Two electrons and a fixed charge of −2 in a trap, lowest ³Pᵉ state: a lower bound from the local energy, built term by term

Electrons 1 and 2 move around a fixed centre of charge −2. Their distances from it are a and b, and from each other u, and ∇ acts on the coordinates of both. A harmonic trap of frequency 2.5 pulls both towards the centre. E is the lowest level with orbital angular momentum 1 and even parity. In atomic units
  H = −∇²/2 + V, with V = 2/a + 2/b + 1/u + 25a²/8 + 25b²/8.
A large variational calculation gives E ≈ 17.74869 (computed). The task is to prove a lower bound without a basis set.

The configurations are |a − b| ≤ u ≤ a + b. The cosines of the triangle's angles at 1, 2 and the centre are c₁ = (a² + u² − b²)/(2au), c₂ = (b² + u² − a²)/(2bu) and c = (a² + b² − u²)/(2ab). The Cartesian coordinates x₁, y₁, x₂, y₂ are measured from the centre. The lowest state with angular momentum 0 about the z axis is unique and has no nodes beyond those that its symmetry forces, so it is χ times a function of a, b and u that is symmetric in a and b, where χ = x₁y₂ − y₁x₂. As ∇²χ = 0, ∇²(χf) = χΔf, where Δf = ∇²f + 2∇χ·∇f/χ. Then
  |∇a|² = 1, |∇b|² = 1, |∇u|² = 2, ∇a·∇b = 0, ∇a·∇u = c₁, ∇b·∇u = c₂, Δa = 4/a, Δb = 4/b, Δu = 8/u.

The local energy of φ = χ exp(−S) is
  W = Hφ/φ = V + ΔS/2 − |∇S|²/2.
For any state ψ of this form, integration by parts gives ⟨ψ|H − W|ψ⟩ = ∫|∇ψ − ψ∇φ/φ|²/2 ≥ 0, so E ≥ inf W (Barta's inequality). Here S must be finite inside the region. It may have cusps, but no kink across a surface, which would add a delta function to W. W is concave in the coefficients of S, so optimizing them is a convex problem with one constraint for each configuration, and only a few constraints are active. Adding a multiple of f to S changes W at the rate Δf/2 − ∇S·∇f. It can raise the best bound by at most its coefficient times the sum of these rates, weighted by the active constraints' Lagrange multipliers. Limits are for ε → 0⁺. Where W diverges, the constraint is that its leading coefficient is not negative, and the rates are those of that coefficient. The rates use the printed coefficients. Multipliers and optimized values are only computed. The multipliers add up to 1, apart from those where W diverges, and negligible ones are left out. “Proved” means that W ≥ the bound, with its denominators cleared, was verified rigorously for all configurations by Bernstein subdivision. Proved bounds are rounded down, and the gaps and their percentages come from the bounds and E as printed.

Start with S = α(a + b) + βu + γ(a² + b²), for which
  W = 2(α + 1)/a + 2(α + 1)/b + (4β + 1)/u + 10γ − β² + 25a²/8 + 25b²/8 − (α + 2γa)²/2 − (α + 2γb)²/2 − βc₁(α + 2γa) − βc₂(α + 2γb).
With γ = 1.25, β = −0.12 and α = −0.4, E ≥ 17.43 is proved, which leaves a gap of 0.32 to the computed E.
At the optimum, the active constraints are:
  (1) a = 1.00163, b = 1, u = 1.45 (93° apart as seen from the centre): multiplier 1
  (2) a = 2/ε, b = 1/ε, u = 1/ε (both far away, in line on the same side of the centre): ε²W → 125/8 − 10γ², multiplier 0.08

Each new term comes from a scan of simple ones, with constants sized from the variational wave function. Every candidate in turn is added, with all the coefficients roughly optimized, and one is picked by how much of the gap it closes, with a penalty for a long Δf. The other candidates shown are sampled afterwards, favouring those that gain, but leaving out any that beat it or nearly tie. Pairs of the candidates shown are tried too, though some may be skipped. A pair is kept only if it looks clearly better than those tried that include the term picked and have no tiny coefficient. The search also tries dropping a term that it added earlier, or changing any constant in it. These tries are reported only when they are adopted.

Round 1. About 120 candidates are tried for a term δf, including these:
  f = (a − u)²/(10 + a + u)³ + (b − u)²/(10 + b + u)³.
  f = ln(3 + a²) + ln(3 + b²), Δf = 10/(3 + a²) − 4a²/(3 + a²)² + 10/(3 + b²) − 4b²/(3 + b²)².
  f = ln(0.3 + a) + ln(0.3 + b), Δf = 4/(a(0.3 + a)) − 1/(0.3 + a)² + 4/(b(0.3 + b)) − 1/(0.3 + b)².
  f = ln(1 + (a − u)²) + ln(1 + (b − u)²).
  f = abu/(1 + a + b + u)².
With all the coefficients optimized again:
  f | rates at (1), (2) | weighted sum | best δ | bound
  (a − u)²/(10 + a + u)³ + (b − u)²/(10 + b + u)³ | 0.0014, 0 | 0.0014 | 13 | 17.467
  ln(3 + a²) + ln(3 + b²) | 0.23, 0 | 0.23 | 0.85 | 17.654
  ln(0.3 + a) + ln(0.3 + b) | −0.62, 0 | −0.62 | −0.22 | 17.575
  ln(1 + (a − u)²) + ln(1 + (b − u)²) | 1.7, 0 | 1.7 | 0.013 | 17.469
  abu/(1 + a + b + u)² | −0.044, 0 | −0.044 | −0.56 | 17.473
Keep ln(3 + a²) + ln(3 + b²), so that S = α(a + b) + βu + γ(a² + b²) + δ(ln(3 + a²) + ln(3 + b²)).
With δ = 0.86, γ = 1.25, β = −0.12 and α = −0.9, E ≥ 17.651 is proved, which leaves a gap of 0.098.
At the optimum, the active constraints are:
  (1) a = 1.13, b = 1.13, u = 1.46 (80° apart as seen from the centre): multiplier 0.8
  (2) a = 1.06, b = 0.43, u = 1.49 (in line on opposite sides of the centre): multiplier 0.2
  (3) a = 2/ε, b = 1/ε, u = 1/ε (both far away, in line on the same side of the centre): ε²W → 125/8 − 10γ², multiplier 0.031
Constraint (1) lies on a = b, where
  W = −β²(4b² − u²)/(4b²) + 4(α + 1)/b + (4β + 1)/u + 10γ + 25b²/4 + 10δ/(3 + b²) − 4δb²/(3 + b²)² − (α + 0.5βu/b + 2γb + 2δb/(3 + b²))².

Round 2. About 120 candidates are tried for a term ηf, including these:
  f = au/(3 + a + u)² + bu/(3 + b + u)².
  f = 1/(3 + a + b + u), Δf = −4/(a(3 + a + b + u)²) − 4/(b(3 + a + b + u)²) − 8/(u(3 + a + b + u)²) + 4(2 + c₁ + c₂)/(3 + a + b + u)³.
  f = (a − b)²/(0.5 + u), Δf = 8(a − b)/(a(0.5 + u)) − 8(a − b)/(b(0.5 + u)) + 4/(0.5 + u) − 8(a − b)²/(u(0.5 + u)²) + 4(a − b)(c₂ − c₁)/(0.5 + u)² + 4(a − b)²/(0.5 + u)³.
  f = au/(a + u) + bu/(b + u).
  f = ln(2 + u), Δf = 8/(u(2 + u)) − 2/(2 + u)².
  f = 1/(10 + a + b + u), Δf = −4/(a(10 + a + b + u)²) − 4/(b(10 + a + b + u)²) − 8/(u(10 + a + b + u)²) + 4(2 + c₁ + c₂)/(10 + a + b + u)³.
  f = (a − b)²/(5 + a + b)², Δf = 8(a − b)/(a(5 + a + b)²) − 8(a − b)/(b(5 + a + b)²) + 4/(5 + a + b)² − 8(a − b)²/(a(5 + a + b)³) − 8(a − b)²/(b(5 + a + b)³) + 12(a − b)²/(5 + a + b)⁴.
With all the coefficients optimized again:
  f | rates at (1), (2), (3) | weighted sum | best η | bound
  au/(3 + a + u)² + bu/(3 + b + u)² | −0.072, 0.19, 0 | −0.020 | −0.98 | 17.668
  1/(3 + a + b + u) | 0.047, −0.089, 0 | 0.020 | 0.58 | 17.663
  (a − b)²/(0.5 + u) | 1.0, −1.8, 0 | 0.44 | 0.030 | 17.663
  au/(a + u) + bu/(b + u) | −0.67, 2.4, 0 | −0.056 | −0.067 | 17.655
  ln(2 + u) | −0.11, 0.011, 0 | −0.086 | −0.51 | 17.693
  1/(10 + a + b + u) | 0.0087, −0.023, 0 | 0.0024 | 21 | 17.669
  (a − b)²/(5 + a + b)² | 0.038, −0.099, 0 | 0.011 | 0.43 | 17.656
Some of their pairs, including the one that looked best, as ηf + ζg:
  f | g | best η, ζ | bound
  au/(a + u) + bu/(b + u) | 1/(10 + a + b + u) | −0.052, 11 | 17.678
  (a − b)²/(0.5 + u) | ln(2 + u) | 0.023, −0.52 | 17.705
  au/(a + u) + bu/(b + u) | ln(2 + u) | −0.011, −0.47 | 17.694
  1/(10 + a + b + u) | (a − b)²/(5 + a + b)² | 28, 1.4 | 17.719
Keep 1/(10 + a + b + u) and (a − b)²/(5 + a + b)², so that S = α(a + b) + βu + γ(a² + b²) + δ(ln(3 + a²) + ln(3 + b²)) + η/(10 + a + b + u) + ζ(a − b)²/(5 + a + b)².
With ζ = 1.4, η = 28, δ = 0.57, γ = 1.25, β = 0.03 and α = −0.595, E ≥ 17.718 is proved, which leaves a gap of 0.031.
At the optimum, the active constraints are:
  (1) a = 1.17, b = 1.17, u = 1.74 (96° apart as seen from the centre): multiplier 0.6
  (2) a = 1.22, b = 0.57, u = 1.24 (79° apart as seen from the centre): multiplier 0.38
  (3) a = 0.54, b = 0.54, u = 0.68 (78° apart as seen from the centre): multiplier 0.02
  (4) a = ε + ε², b = ε, u = ε² (both at the centre, in line on the same side of the centre): ε²W → 4β − η/25 + 1, multiplier 0.06
  (5) a = 2/ε, b = 1/ε, u = 1/ε (both far away, in line on the same side of the centre): ε²W → 125/8 − 10γ², multiplier 0.022

Round 3. About 80 candidates are tried for a term κf, including these:
  f = u²/(2 + a + b), Δf = 20/(2 + a + b) − 4u²/(a(2 + a + b)²) − 4u²/(b(2 + a + b)²) − 4u(c₁ + c₂)/(2 + a + b)² + 4u²/(2 + a + b)³.
  f = u/(2 + a + b), Δf = 8/(u(2 + a + b)) − 2(c₁ + c₂)/(2 + a + b)² − 4u/(a(2 + a + b)²) − 4u/(b(2 + a + b)²) + 4u/(2 + a + b)³.
  f = u², Δf = 20.
  f = au/(1 + a + u) + bu/(1 + b + u).
  f = 1/(3 + a + u) + 1/(3 + b + u), Δf = −4/(a(3 + a + u)²) − 8/(u(3 + a + u)²) + 2(3 + 2c₁)/(3 + a + u)³ − 4/(b(3 + b + u)²) − 8/(u(3 + b + u)²) + 2(3 + 2c₂)/(3 + b + u)³.
  f = (b − u)²/(0.3 + a) + (a − u)²/(0.3 + b).
  f = au/(1 + a + b + u) + bu/(1 + a + b + u).
With all the coefficients optimized again:
  f | rates at (1), (2), (3), (4), (5) | weighted sum | best κ | bound
  u²/(2 + a + b) | −0.47, 0.79, 2.5, 0, 0 | 0.068 | 0.019 | 17.7200
  u/(2 + a + b) | −0.18, 0.050, 1.2, 2, 0 | 0.055 | 0.45 | 17.7311
  u² | −2.1, 4.3, 9.2, 0, −5 | 0.45 | no gain (meaning under about 1% of what is left to gain)
  au/(1 + a + u) + bu/(1 + b + u) | −0.96, 0.86, 3.0, 0, 0 | −0.19 | −0.060 | 17.7252
  1/(3 + a + u) + 1/(3 + b + u) | 0.15, −0.098, −0.83, −0.89, 0 | −0.017 | −0.16 | 17.7208
  (b − u)²/(0.3 + a) + (a − u)²/(0.3 + b) | 0.94, 1.3, 5.0, 0, 0 | 1.2 | 0.0048 | 17.7231
  au/(1 + a + b + u) + bu/(1 + a + b + u) | −0.66, 0.51, 2.4, 0, 0 | −0.15 | −0.093 | 17.7259
Keep u/(2 + a + b), so that S = α(a + b) + βu + γ(a² + b²) + δ(ln(3 + a²) + ln(3 + b²)) + η/(10 + a + b + u) + ζ(a − b)²/(5 + a + b)² + κu/(2 + a + b).
With κ = 0.4, ζ = 1.8, η = 42.8, δ = 0.46, γ = 1.25, β = 0.0075 and α = −0.4186, E ≥ 17.7307 is proved, which leaves a gap of 0.018.
At the optimum, the active constraints are:
  (1) a = 1.08, b = 1.08, u = 1.19 (67° apart as seen from the centre): multiplier 0.51
  (2) a = 1.405, b = 0.525, u = 1.93 (in line on opposite sides of the centre): multiplier 0.22
  (3) a = 1.42, b = 1.42, u = 2.84 (in line on opposite sides of the centre): multiplier 0.14
  (4) a = 0.7, b = 0.7, u = 0.9 (80° apart as seen from the centre): multiplier 0.13
  (5) a = 2/ε, b = 1/ε, u = 1/ε (both far away, in line on the same side of the centre): ε²W → 125/8 − 10γ², multiplier 0.012
Constraint (3) lies on a = 0.5u, b = 0.5u, where
  W = (8α + 4β + 9)/u + 10γ + 25u²/16 − 12η/(u(10 + 2u)²) + 8η/(10 + 2u)³ + 4κ/(u(2 + u)) − 10κ/(2 + u)² + 2κu/(2 + u)³ + 10δ/(3 + 0.25u²) − δu²/(3 + 0.25u²)² + 2ζ/(5 + u)² − (α + β + γu − 2η/(10 + 2u)² + κ/(2 + u) − κu/(2 + u)² + δu/(3 + 0.25u²))².

Round 4. About 45 candidates are tried for a term νf, including these:
  f = (b − u)²/(3 + a) + (a − u)²/(3 + b).
  f = 1/(1 + a + b + u), Δf = −4/(a(1 + a + b + u)²) − 4/(b(1 + a + b + u)²) − 8/(u(1 + a + b + u)²) + 4(2 + c₁ + c₂)/(1 + a + b + u)³.
  f = ln(3 + u²), Δf = 20/(3 + u²) − 8u²/(3 + u²)².
  f = ln(0.5 + a − b + u) + ln(0.5 − a + b + u).
  f = ln(1 + a² + u²) + ln(1 + b² + u²), Δf = 30/(1 + a² + u²) − 4a²/(1 + a² + u²)² − 8u²/(1 + a² + u²)² − 8auc₁/(1 + a² + u²)² + 30/(1 + b² + u²) − 4b²/(1 + b² + u²)² − 8u²/(1 + b² + u²)² − 8buc₂/(1 + b² + u²)².
  f = ln(0.2 + (a − b)²), Δf = 8(a − b)/(a(0.2 + (a − b)²)) − 8(a − b)/(b(0.2 + (a − b)²)) + 4/(0.2 + (a − b)²) − 8(a − b)²/(0.2 + (a − b)²)².
  f = ln(1 + u²), Δf = 20/(1 + u²) − 8u²/(1 + u²)².
With all the coefficients optimized again:
  f | rates at (1), (2), (3), (4), (5) | weighted sum | best ν | bound
  (b − u)²/(3 + a) + (a − u)²/(3 + b) | 1.1, −2.6, −3.4, 1.2, 0 | −0.33 | −0.011 | 17.7334
  1/(1 + a + b + u) | 0.049, 0.066, 0.21, −0.43, 0 | 0.013 | 0.041 | 17.7314
  ln(3 + u²) | 0.78, −0.91, −2.5, 1.8, 0 | 0.082 | 0.031 | 17.7326
  ln(0.5 + a − b + u) + ln(0.5 − a + b + u) | −0.036, −0.81, −3.2, 2.6, 0 | −0.31 | −0.0078 | 17.7330
  ln(1 + a² + u²) + ln(1 + b² + u²) | 1.13, −2.45, −6.05, 7.57, 0 | 0.17 | 0.012 | 17.7332
  ln(0.2 + (a − b)²) | 10, −9.9, 10, 10, 0 | 5.6 | 0.00035 | 17.7323
  ln(1 + u²) | 0.99, −1.5, −3.2, 3.3, 0 | 0.16 | 0.023 | 17.7343
Keep ln(1 + u²), so that S = α(a + b) + βu + γ(a² + b²) + δ(ln(3 + a²) + ln(3 + b²)) + η/(10 + a + b + u) + ζ(a − b)²/(5 + a + b)² + κu/(2 + a + b) + ν ln(1 + u²).
With ν = 0.023, κ = 0.56, ζ = 2.06, η = 51.7, δ = 0.37, γ = 1.25, β = −0.005 and α = −0.309, E ≥ 17.7337 is proved, which leaves a gap of 0.015.

So far, S = −0.309(a + b) − 0.005u + 1.25(a² + b²) + 0.37(ln(3 + a²) + ln(3 + b²)) + 51.7/(10 + a + b + u) + 2.06(a − b)²/(5 + a + b)² + 0.56u/(2 + a + b) + 0.023 ln(1 + u²)
gives E ≥ 17.7337. The gap is 4.7% of the first one. Optimized, all the terms give 17.7343, and leaving out one that was added earlier would give:
  without ln(3 + a²) + ln(3 + b²): 17.683
  without 1/(10 + a + b + u): 17.697
  without (a − b)²/(5 + a + b)²: 17.690
  without u/(2 + a + b): 17.720

The search went further. Those steps are left out, as each gained little or was not proved, but they did lead to a better bound. The best one proved is E ≥ 17.7354, which leaves a gap of 0.013, and comes from
  S = −0.2863(a + b) − 0.0064u + 1.25(a² + b²) + 0.35(ln(3 + a²) + ln(3 + b²)) + 53.2/(10 + a + b + u) + 2.03(a − b)²/(5 + a + b)² + 0.6u/(2 + a + b) + 0.022 ln(1 + u²) + 0.005(a − b)²/(0.5 + u).